Delsarte–Yudin bounds for 95 axes on ℝP³ with the Riesz repulsion 1/r^(3/2)

N = 95 undirected axes in ℝ⁴ act as classical particles. Two at an angle θ have the distance r = sin θ. (As unit quaternions they are orientations of a rigid body, and θ is half the rotation angle.) The energy E sums 1/r^(3/2) over all 4465 pairs, and E₀ is its minimum.

Bounds are rounded outwards (lower ones down, upper ones up). Gaps come from the printed bounds, and shares of the gap are rounded so that they add up.

With t = cos²θ, a pair has f(t) = 1/(1 − t)^(3/4). The zonal polynomials of ℝP³ are P₁ = (4t − 1)/3, P₂ = (16t² − 12t + 1)/5, P₃ = (64t³ − 80t² + 24t − 1)/7, P₄ = (256t⁴ − 448t³ + 240t² − 40t + 1)/9, P₅ = (1024t⁵ − 2304t⁴ + 1792t³ − 560t² + 60t − 1)/11, … By the addition theorem, each structure factor S_k = 1 + (2/95) Σ_pairs P_k(t) is a sum of squares. For h = Σ c_k P_k,
E = 4512.5 c₀ − 47.5 h(1) + Σ_pairs (f − h) + 47.5 Σ_(k≥1) c_k S_k,
so E₀ ≥ 4512.5 c₀ − 47.5 h(1) if h ≤ f and c₁, c₂, … ≥ 0.

Where should h touch f? The uniform moments are ⟨t^j⟩ = 1/4, 1/8, 5/64, 7/128, 21/512, 33/1024, 429/16384, … If S₁ to S_m vanished, a particle's 94 partners would have Σ t^j = 95⟨t^j⟩ − 1 = 91/4, 87/8, 411/64, 537/128, 1483/512, 2111/1024, 24371/16384, … up to j = m. Rule m, the Gauss or Radau quadrature for these sums, puts w partners at each root t of a polynomial. As f's derivatives are nonnegative, its Hermite interpolant there is an h ≤ f. Each has c_k ≥ 0, and proves E₀ ≥ 47.5 Σ w f. The last column is the rule's own 1 + Σ w P_(m+1)(t), which no real configuration can make negative. All entries are calculated from the unrounded t and w.
m | polynomial | t (w) | f(t) | lower bound | S_(m+1)
1 | 376t − 91 | 0.242 (94) | 1.231 | 5496 | −17
2 | t(182t − 87) | 0 (46.41), 0.478 (47.59) | 1.000, 1.628 | 5885 | −11
3 | 272t² − 192t + 15 | 0.089 (66.79), 0.616 (27.21) | 1.073, 2.052 | 6055 | −7.5
4 | t(400t² − 368t + 63) | 0 (30.16), 0.227 (46.14), 0.693 (17.7) | 1.000, 1.213, 2.422 | 6128.4 | −4.5
5 | 3840t³ − 4240t² + 1104t − 39 | 0.042 (47.68), 0.334 (32.9), 0.729 (13.43) | 1.033, 1.356, 2.661 | 6153.82 | −1.3
6 | t(624t³ − 744t² + 230t − 15) | 0 (17.42), 0.089 (35.98), 0.368 (28.04), 0.736 (12.56) | 1.000, 1.072, 1.410, 2.713 | 6157.17 | 4.1
At m = 7, 2816t⁴ − 896t³ − 1680t² + 640t − 25 has a root outside (0, 1). Rule 6 has S₈ = 3.5, S₉ = −4.4, S₁₀ = 3.3, S₁₁ = −0.040, S₁₂ = 1.7.

For an explicit h of degree 4, round the nodes to 0, 0.2, 0.2, 0.7, 0.7 (doubled where h is tangent). Calculated unrounded and shown to 4 decimals, f's divided differences are
order 0: 1, 1.1822, 1.1822, 2.4669, 2.4669
order 1: 0.9109, 1.1083, 2.5695, 6.1674
order 2: 0.987, 2.9225, 7.1957
order 3: 2.7649, 8.5463
order 4: 8.2592
h = 1 + 0.9109t + 0.987t(t − 0.2) + 2.7649t(t − 0.2)² + 8.2592t(t − 0.2)²(t − 0.7)
= 1 + 0.5928t + 2.524t² − 6.3201t³ + 8.2592t⁴
= 1.4216 + 1.9081 P₁ + 1.5462 P₂ + 0.8896 P₃ + 0.2904 P₄.
Here f − h = t(t − 0.2)²(t − 0.7)² f⁽⁵⁾(ξ)/120 ≥ 0, h(1) = 6.056 and E₀ ≥ 6127.

Rule 6 violates S₉ ≥ 0. Linear programs go further, with h ≤ f proved in interval arithmetic.
degree | k > 6 held at S_k ≈ 0 | nearest shells t (w) with w ≥ 0.01, uncertified | lower bound | next S_k ≤ −0.002 (k ≤ 22) | seconds
9 | 9 | 0.152 (21.42), 0.383 (24.83), 0.737 (12.36) | 6157.61 | S₁₀ = −2.2 | 0.08
10 | 9, 10 | 0.237 (17.48), 0.406 (19.09), 0.738 (12.18) | 6157.91 | S₁₁ = −0.13 | 0.08
11 | 9, 10, 11 | 0.243 (17.42), 0.408 (18.62), 0.738 (12.17) | 6157.92 | S₁₃ = −0.31 | 0.1
13 | 9, 10, 13 | 0.245 (17.42), 0.409 (18.4), 0.738 (12.17) | 6157.92 | S₁₆ = −0.87 | 0.09
22 | 9, 10, 13, 16 | 0.248 (17.3), 0.41 (18.21), 0.738 (12.17) | 6157.93 | – | 0.1

The best of 876 numerical descents has, numerically, 11 kinds of site, with t from 0 to 0.789. Its verified energy gives 6157.93 ≤ E₀ ≤ 6161.23. Random positions average 6811.4, so the correlation energy (the amount that the upper bound saves) is 650.2. Relative to the correlation energy, the gap is 102% at degree 1, 42% at 2, 16% at 3, 5.0% at 4, 1.1% at 5, 0.62% at 6, 0.56% at 9, 0.51% at 10, 0.51% at 11, 0.51% at 13 and 0.51% at 22.

Of the remaining gap of 3.30, Σ (f − h) supplies 37.4% (all shares are uncertified, and from unrounded values). Here the trial's pairs are assigned to the relaxed optimum's nearest shell in t:
r | partners, relaxed | partners, trial | share of gap
0.512 | 12.2 | 12.13 | 31.5%
0.768 | 18.2 | 18.97 | 5.5%
0.867 | 17.3 | 16.42 | 0.3%
0.965 | 22.6 | 19.64 | 0.1%
0.985 | 15.1 | 15.66 | under 0.1%
1.000 | 8.57 | 11.18 | under 0.1%
The S_k supply 62.6%, with 3.8% from those that the next table leaves out. Forbidding P_k at degree 22 adds the last column to the relative gap. A 0 means zero within the solvers' tolerance.
k | c_k | relaxed S_k | trial S_k | share of gap | loss
1 | 2.08 | 0 | 1.0×10⁻⁵ | under 0.1% | 227%
2 | 1.87 | 0 | 0.00059 | 1.6% | 88%
4 | 0.743 | 0 | 0.0064 | 6.8% | 14%
5 | 0.305 | 0 | 0.021 | 9.3% | 4.1%
6 | 0.0723 | 0 | 0.38 | 39.6% | 0.19%
7 | 0 | 4.8 | 4.1 | 0% | 0
8 | 0 | 0.75 | 0.77 | 0% | 0
9 | 0.00686 | 0 | 0.15 | 1.5% | 0.10%

No slack term can exceed the gap, so a ground state has every r ≥ 0.22 (by interval bounds on the last f − h; the trial's least is 0.460) and S₁ ≤ 3.30/(47.5c₁) ≤ 0.034.